Entropy of the lattice gas with at most two particles to a bond on the bilayer Lieb lattice

The infinite bilayer Lieb lattice has sites A to F in each cell (x,y). The bonds are A–B, A–C, A–C(−1,0), A–E, A–E(0,−1), B–D, B–D(−1,0), B–F, B–F(0,−1), C–D, E–F and their translates, where a bare letter means cell 0. Each site holds n = 0 to 2 particles, and cᵢⱼ is 1 if nᵢ + nⱼ > 2 and otherwise 0. The Boltzmann weight has a factor (1 − cᵢⱼ) for each bond. Z sums these weights on a box of N sites with free boundaries. Bound p = lim (ln Z)/N, the entropy per site.

Bounds are rounded outwards (lower ones down, upper ones up). Gaps and percentages come from the printed numbers.

Give the states 0, 1, 2 independent probabilities (1/2, 1/2, 0) on every site, which breaks no exclusion. No state has an entropy above p, so p ≥ 0.6931.

Order the sites by y, then x, then letter, and write the weight as a product of one factor W per site, which depends on that site and on a few earlier ones, its shield. Summing over the last site turns its W into a number R(shield), and so on backwards, so each site multiplies Z by between min R and max R. Moving a positive factor from some sites in one W to their translates in another leaves p unchanged, and can make R more even. Each site is numbered 0, and its shield 1, 2, … is the first k of its list, but always includes those before the semicolon, with which it interacts.
A: C(−1,0), E(0,−1); D(−1,0), F(0,−1), E(1,−1), F(1,−1), E(−1,0)
B: A, D(−1,0), F(0,−1); F(1,−1), E(1,−1), F(−1,0), F(2,−1)
C: A; E(1,−1), B, F(1,−1), E(2,−1), F(2,−1), E(3,−1)
D: C, B; F(1,−1), E(1,−1), F(2,−1), E(2,−1), F(3,−1)
E: A; B, E(−1,0), F(−1,0), E(−2,0), C, E(1,−1)
F: E, B; F(−1,0), E(−1,0), F(−2,0), D, F(1,−1)
States that break an exclusion within the shield cannot occur, and are left out.

With nothing moved, only the sites that interact with site 0 matter.
A: W = (1 − c₀₁)(1 − c₀₂), so R(00) = 3, R(01) = R(10) = R(11) = 2, and otherwise R = 1.
B: W = (1 − c₀₁)(1 − c₀₂)(1 − c₀₃), so R(000) = 3, R(001) = R(010) = R(011) = R(100) = R(101) = R(110) = R(111) = 2, and otherwise R = 1.
C: W = (1 − c₀₁), so R(0) = 3, R(1) = 2, R(2) = 1.
D: W = (1 − c₀₁)(1 − c₀₂), so R(00) = 3, R(01) = R(10) = R(11) = 2, and otherwise R = 1.
E: W = (1 − c₀₁), so R(0) = 3, R(1) = 2, R(2) = 1.
F: W = (1 − c₀₁)(1 − c₀₂), so R(00) = 3, R(01) = R(10) = R(11) = 2, and otherwise R = 1.
Hence 1 × 1 × 1 × 1 × 1 × 1 ≤ e^(6p) ≤ 3 × 3 × 3 × 3 × 3 × 3, and 0.000 ≤ p ≤ 1.099.

At k = 1, move factors from 2 of D to 0 of B; 2 of F to 0 of B; 1 of A to 0 of C; 2 of A to 0 of E; 1 of C to 0 of A; 1 of D to 0 of C; 1 of E to 0 of A and 1 of F to 0 of E.
A: W = (1 − c₀₁)(1 − c₀₂) · (12/11)^(n₁² + n₂²) · (9/11)^(2n₀²), so R(00) = 1 + 0.669 + 0.201 = 1.870, R(01) = R(10) = 1.091 + 0.730 = 1.821, R(02) = R(20) = 1.416, R(11) = 1.190 + 0.797 = 1.987, R(12) = R(21) = 1.545, R(22) = 2.006.
B: W = (1 − c₀₁)(1 − c₀₂)(1 − c₀₃) · (3/4)^(2n₀), so R(000) = 1 + 9/16 + 81/256 = 481/256, R(001) = R(010) = R(011) = R(100) = R(101) = R(110) = R(111) = 1 + 9/16 = 25/16, and otherwise R = 1.
C: W = (1 − c₀₁) · (11/12)^(n₀²) · (11/9)^(n₁²) · (7/8)^(n₀²), so R(0) = 1 + 0.802 + 0.414 = 2.216, R(1) = 1.2222 + 0.9803 ≈ 2.203, R(2) = 2.232.
D: W = (1 − c₀₁)(1 − c₀₂) · (4/3)^n₂ · (8/7)^(n₁²), so R(00) = 3.000, R(01) = 2.667, R(02) = 1.778, R(10) = 2.286, R(11) = 2×1.524 = 3.048, R(12) = 2.032, R(20) = 1.706, R(21) = 2.275, R(22) = 3.033.
E: W = (1 − c₀₁) · (11/12)^(n₀²) · (11/9)^(n₁²) · (7/8)^(n₀²), so R(0) = 1 + 0.802 + 0.414 = 2.216, R(1) = 1.2222 + 0.9803 ≈ 2.203, R(2) = 2.232.
F: W = (1 − c₀₁)(1 − c₀₂) · (4/3)^n₂ · (8/7)^(n₁²), so R(00) = 3.000, R(01) = 2.667, R(02) = 1.778, R(10) = 2.286, R(11) = 2×1.524 = 3.048, R(12) = 2.032, R(20) = 1.706, R(21) = 2.275, R(22) = 3.033.
Hence, rounding outwards, 1.416 × 1 × 2.202 × 1.705 × 2.202 × 1.705 ≤ e^(6p) ≤ 2.006 × 481/256 × 2.232 × 3.048 × 2.232 × 3.048, and 0.498 ≤ p ≤ 0.861.

Next, arbitrary moved factors are optimized for each side separately, the lower one by a local search. The upper bound is then the Markov entropy decomposition, which replaces the entropy per site by that of a site given its shield. Gaps are relative to Δ ≈ 0.748, the midpoint of the best bounds.
k | shield states | p ≥ | p ≤ | gap/Δ | time
1 | 60 | 0.723 | 0.816 | 12% | 0.3 s
2 | 69 | 0.733 | 0.782 | 6.6% | 0.3 s
3 | 135 | 0.741 | 0.756 | 2.0% | 0.3 s
4 | 297 | 0.7457 | 0.7505 | 0.64% | 0.4 s
5 | 810 | 0.7467 | 0.7489 | 0.29% | 1 s
6 | 1,818 | 0.74734 | 0.74806 | 0.096% | 4 s
7 | 5,454 | 0.74744 | 0.74798 | 0.072% | 19 s

The Bethe approximation, 0.7462, lies 0.17% of Δ below the best lower bound. At k = 4, the upper bound is 1.099 with nothing moved, 0.8152 with one-site factors, 0.7532 with pairs, 0.7506 with triples and 0.7505 with four-site factors, as with all factors.

The local distribution that attains the k = 7 upper bound has, uncertified, ⟨nᵢ⟩ = 0.509, against 0.500 in the product state. With an added weight w^(nᵢ) for each site, the bounds on p are these.
w | product state ≥ | k = 4 ≥ | k = 4 ≤
4/5 | 0.587 | 0.6382 | 0.6413
7/8 | 0.628 | 0.6801 | 0.6839
10/11 | 0.646 | 0.6985 | 0.7026
1 | 0.693 | 0.7457 | 0.7505
11/10 | 0.741 | 0.7947 | 0.8004
8/7 | 0.761 | 0.8148 | 0.8210
5/4 | 0.810 | 0.8632 | 0.8705